A sum of squares for a cluster–Ising model on a graph of eight sites and ten bonds

Each site has a spin ½ with Pauli matrices X, Y, Z, and a string is a product of these. Enclose the lowest eigenvalue E₀ of
  (a) H = −4X₁Z₂ − 4Z₁X₂Z₃Z₄Z₅Z₆Z₇Z₈ − 4Z₂X₃Z₈ − 4Z₂X₄Z₆ − 4Z₂X₅Z₇ − 4Z₂Z₄X₆ − 4Z₂Z₅X₇ − 4Z₂Z₃X₈ − Z₁Z₂ − Z₂Z₃ − Z₂Z₄ − Z₂Z₅ − Z₂Z₆ − Z₂Z₇ − Z₂Z₈ − Z₃Z₈ − Z₄Z₆ − Z₅Z₇
  (b) H = −2X₁Z₂ − 2Z₁X₂Z₃Z₄Z₅Z₆Z₇Z₈ − 2Z₂X₃Z₈ − 2Z₂X₄Z₆ − 2Z₂X₅Z₇ − 2Z₂Z₄X₆ − 2Z₂Z₅X₇ − 2Z₂Z₃X₈ + Z₁Z₂ + 2Z₂Z₃ + 2Z₂Z₄ + 2Z₂Z₅ + 2Z₂Z₆ + 2Z₂Z₇ + 2Z₂Z₈ + Z₃Z₈ + Z₄Z₆ + Z₅Z₇

Bounds are rounded outwards (lower ones down, upper ones up). Unless stated otherwise, percentages come from the rounded numbers as printed.

(a) Giving each term its own lowest eigenvalue, E₀ ≥ −42. The aim is to write the energy as a constant plus squares A†A, whose means cannot be negative. H is unchanged by the site permutations (3 4 5 8 6 7), (3 8) and (3 4 8 6). Average the ground state over the group that these generate, and write ≃ between operators that then have equal means. Then H ≃ −4X₁Z₂ − 4Z₁X₂Z₃Z₄Z₅Z₆Z₇Z₈ − 24Z₂Z₃X₈ − Z₁Z₂ − 6Z₂Z₃ − 3Z₃Z₈. In A†A, two strings with real coefficients leave a cross term only if they commute, and a relative factor i reverses that. Take
  A₁ = 4Z₂Z₃ − 4X₁Z₃ − Z₁Z₃
    A₁² = 33 − 32X₁Z₂ − 8Z₁Z₂
  A₂ = 3 − 3Z₁X₂Z₃Z₄Z₅Z₆Z₇Z₈ − Z₂Z₇
    A₂² = 19 − 18Z₁X₂Z₃Z₄Z₅Z₆Z₇Z₈ − 6Z₂Z₇ ≃ 19 − 18Z₁X₂Z₃Z₄Z₅Z₆Z₇Z₈ − 6Z₂Z₃
  A₃ = 2Z₂ + Z₄ − 8Z₆ + 8iZ₂Z₄Y₆
    A₃†A₃ = 133 + 4Z₂Z₄ − 32Z₂Z₆ − 16Z₄Z₆ − 128Z₂Z₄X₆ ≃ 133 − 28Z₂Z₃ − 16Z₃Z₈ − 128Z₂Z₃X₈
Let W = 2A₁² + 2A₂² + 3A₃†A₃, and compare it with the energy term by term:
operator | coefficient in W | in 16H
X₁Z₂ | 2·(−32) = −64 | −64
Z₁X₂Z₃Z₄Z₅Z₆Z₇Z₈ | 2·(−18) = −36 | −64
Z₂Z₃X₈ | 3·(−128) = −384 | −384
Z₁Z₂ | 2·(−8) = −16 | −16
Z₂Z₃ | 2·(−6) + 3·(−28) = −96 | −96
Z₃Z₈ | 3·(−16) = −48 | −48
1 | 2·33 + 2·19 + 3·133 = 503 | 0
So 16H ≃ W − 503 − 28Z₁X₂Z₃Z₄Z₅Z₆Z₇Z₈. As ⟨W⟩ ≥ 0 and no string's mean exceeds 1 in size, E₀ ≥ (−503 − 28)/16 = −531/16 = −33.1875.

For an upper bound, take the state with X₁Z₂ = Z₂Z₄X₆ = Z₂X₄Z₆ = Z₂Z₅X₇ = Z₂X₅Z₇ = Z₂Z₃X₈ = Z₂X₃Z₈ = Z₁X₂Z₃Z₄Z₅Z₆Z₇Z₈ = 1. Only products of the fixed strings have nonzero means, so ⟨Z₁Z₂⟩ = ⟨Z₂Z₃⟩ = ⟨Z₂Z₄⟩ = ⟨Z₂Z₅⟩ = ⟨Z₂Z₆⟩ = ⟨Z₂Z₇⟩ = ⟨Z₂Z₈⟩ = ⟨Z₃Z₈⟩ = ⟨Z₄Z₆⟩ = ⟨Z₅Z₇⟩ = 0. This gives ⟨H⟩ = −4 − 4 − 4 − 4 − 4 − 4 − 4 − 4 = −32.

Hence −33.1875 ≤ E₀ ≤ −32, a gap of 3.7% of the trial energy's depth below the spectrum's mean (at 0). Numerically (uncertified) E₀ ≈ −32.7093, so the upper bound has 60% of the slack. Of the unrounded lower bound's slack in the ground state, in shares rounded to add up, the squares in turn hold 6%, 34%, 35%, and the leftover terms 25%.

(b) Term by term, E₀ ≥ −32. Average as before. Then H ≃ −2X₁Z₂ − 2Z₁X₂Z₃Z₄Z₅Z₆Z₇Z₈ − 12Z₂Z₃X₈ + Z₁Z₂ + 12Z₂Z₃ + 3Z₃Z₈. Take
  A₁ = 2Z₂Z₃ − 2X₁Z₃ + Z₁Z₃
    A₁² = 9 − 8X₁Z₂ + 4Z₁Z₂
  A₂ = 3Z₂X₅Z₇ + 6X₅ − iZ₂Y₅ − iY₅Z₇ + 5iZ₂Y₅X₇
    A₂†A₂ = 72 + 38Z₂Z₇ + 18Z₅Z₇ + 18Z₂Z₅ − 60Z₂Z₅X₇ − 10X₇ ≃ 72 + 56Z₂Z₃ + 18Z₃Z₈ − 60Z₂Z₃X₈ − 10X₃
  A₃ = 6 − 3Z₁X₂Z₃Z₄Z₅Z₆Z₇Z₈ + Z₂Z₃ + Z₂Z₅ + Z₂Z₆ + Z₂Z₇ + Z₂Z₈ + 2X₆ + iZ₂Y₈
    A₃†A₃ = 55 − 36Z₁X₂Z₃Z₄Z₅Z₆Z₇Z₈ + 12Z₂Z₃ + 12Z₂Z₅ + 12Z₂Z₆ + 12Z₂Z₇ + 12Z₂Z₈ + 24X₆ + 2Z₃Z₅ + 2Z₃Z₆ + 2Z₃Z₇ + 2Z₃Z₈ + 4Z₂Z₃X₆ + 2Z₅Z₆ + 2Z₅Z₇ + 2Z₅Z₈ + 4Z₂Z₅X₆ + 2Z₆Z₇ + 2Z₆Z₈ + 2Z₇Z₈ + 4Z₂X₆Z₇ + 4Z₂X₆Z₈ + 2X₈ ≃ 55 − 36Z₁X₂Z₃Z₄Z₅Z₆Z₇Z₈ + 60Z₂Z₃ + 26X₃ + 16Z₃Z₄ + 4Z₃Z₈ + 16Z₂Z₃X₄
  A₄ = 3Z₂ − Z₃ + 7Z₄ + Z₆ − 6iZ₂Y₄Z₆ − Z₂X₃
    A₄†A₄ = 97 − 6Z₂Z₃ + 42Z₂Z₄ + 6Z₂Z₆ − 6X₃ − 14Z₃Z₄ − 2Z₃Z₆ + 14Z₄Z₆ − 84Z₂X₄Z₆ − 14Z₂X₃Z₄ − 2Z₂X₃Z₆ ≃ 97 + 42Z₂Z₃ − 6X₃ − 16Z₃Z₄ + 14Z₃Z₈ − 84Z₂Z₃X₈ − 16Z₂Z₃X₄
Let W = 9A₁² + 4A₂†A₂ + 2A₃†A₃ + 2A₄†A₄:
operator | in W | in 36H
X₁Z₂ | 9·(−8) = −72 | −72
Z₁X₂Z₃Z₄Z₅Z₆Z₇Z₈ | 2·(−36) = −72 | −72
Z₂Z₃X₈ | 4·(−60) + 2·(−84) = −408 | −432
Z₁Z₂ | 9·4 = 36 | 36
Z₂Z₃ | 4·56 + 2·60 + 2·42 = 428 | 432
Z₃Z₈ | 4·18 + 2·4 + 2·14 = 108 | 108
X₃ | 4·(−10) + 2·26 + 2·(−6) = 0 | 0
Z₃Z₄ | 2·16 + 2·(−16) = 0 | 0
Z₂Z₃X₄ | 2·16 + 2·(−16) = 0 | 0
1 | 9·9 + 4·72 + 2·55 + 2·97 = 673 | 0
So 36H ≃ W − 673 − 24Z₂Z₃X₈ + 4Z₂Z₃. Thus E₀ ≥ (−673 − 24 − 4)/36 = −701/36 ≥ −19.4723.

For an upper bound, take these blocks side by side (unnormalized, with Z = 1 on ↑):
  |↑↑↑⟩ + 2|↑↑↓⟩ + 2|↑↓↑⟩ − 3|↑↓↓⟩ + |↓↑↑⟩ + 3|↓↑↓⟩ + 3|↓↓↑⟩ − 5|↓↓↓⟩ on sites 1, 3 and 8, with ⟨X₁⟩ = 28/31, ⟨Z₁⟩ = −13/31, ⟨Z₃⟩ = ⟨Z₈⟩ = −16/31, ⟨X₃Z₈⟩ = ⟨Z₃X₈⟩ = 26/31, ⟨Z₃Z₈⟩ = 5/31, ⟨Z₁Z₃Z₈⟩ = −3/31
  |↑↑↑⟩ + 3|↑↑↓⟩ + 3|↑↓↑⟩ − 5|↑↓↓⟩ on sites 2, 5 and 7, with ⟨Z₂⟩ = 1, ⟨Z₂Z₅⟩ = ⟨Z₂Z₇⟩ = −6/11, ⟨Z₅Z₇⟩ = 2/11, ⟨X₂Z₅Z₇⟩ = 0, ⟨Z₂X₅Z₇⟩ = ⟨Z₂Z₅X₇⟩ = 9/11
  |↑↑⟩ + 3|↑↓⟩ + 3|↓↑⟩ − 5|↓↓⟩ on sites 4 and 6, with ⟨Z₄⟩ = ⟨Z₆⟩ = −6/11, ⟨X₄Z₆⟩ = ⟨Z₄X₆⟩ = 9/11, ⟨Z₄Z₆⟩ = 2/11
A term's mean is the product of its parts' means in the blocks. This gives ⟨H⟩ = −2·(28/31) − 2·(26/31) − 2·(9/11) − 2·(9/11) − 2·(9/11) − 2·(9/11) − 2·(26/31) − 13/31 + 2·(−16/31) + 2·(−6/11) + 2·(−6/11) + 2·(−6/11) + 2·(−6/11) + 2·(−16/31) + 5/31 + 2/11 + 2/11 = −6148/341 ≤ −18.0293.

Hence −19.4723 ≤ E₀ ≤ −18.0293, a gap of 8.0% of the trial energy's depth below the spectrum's mean (at 0). Numerically E₀ ≈ −18.8697, so the upper bound has 58% of the slack. The squares hold 6%, 11%, 50%, 10%, and the leftover terms 23%.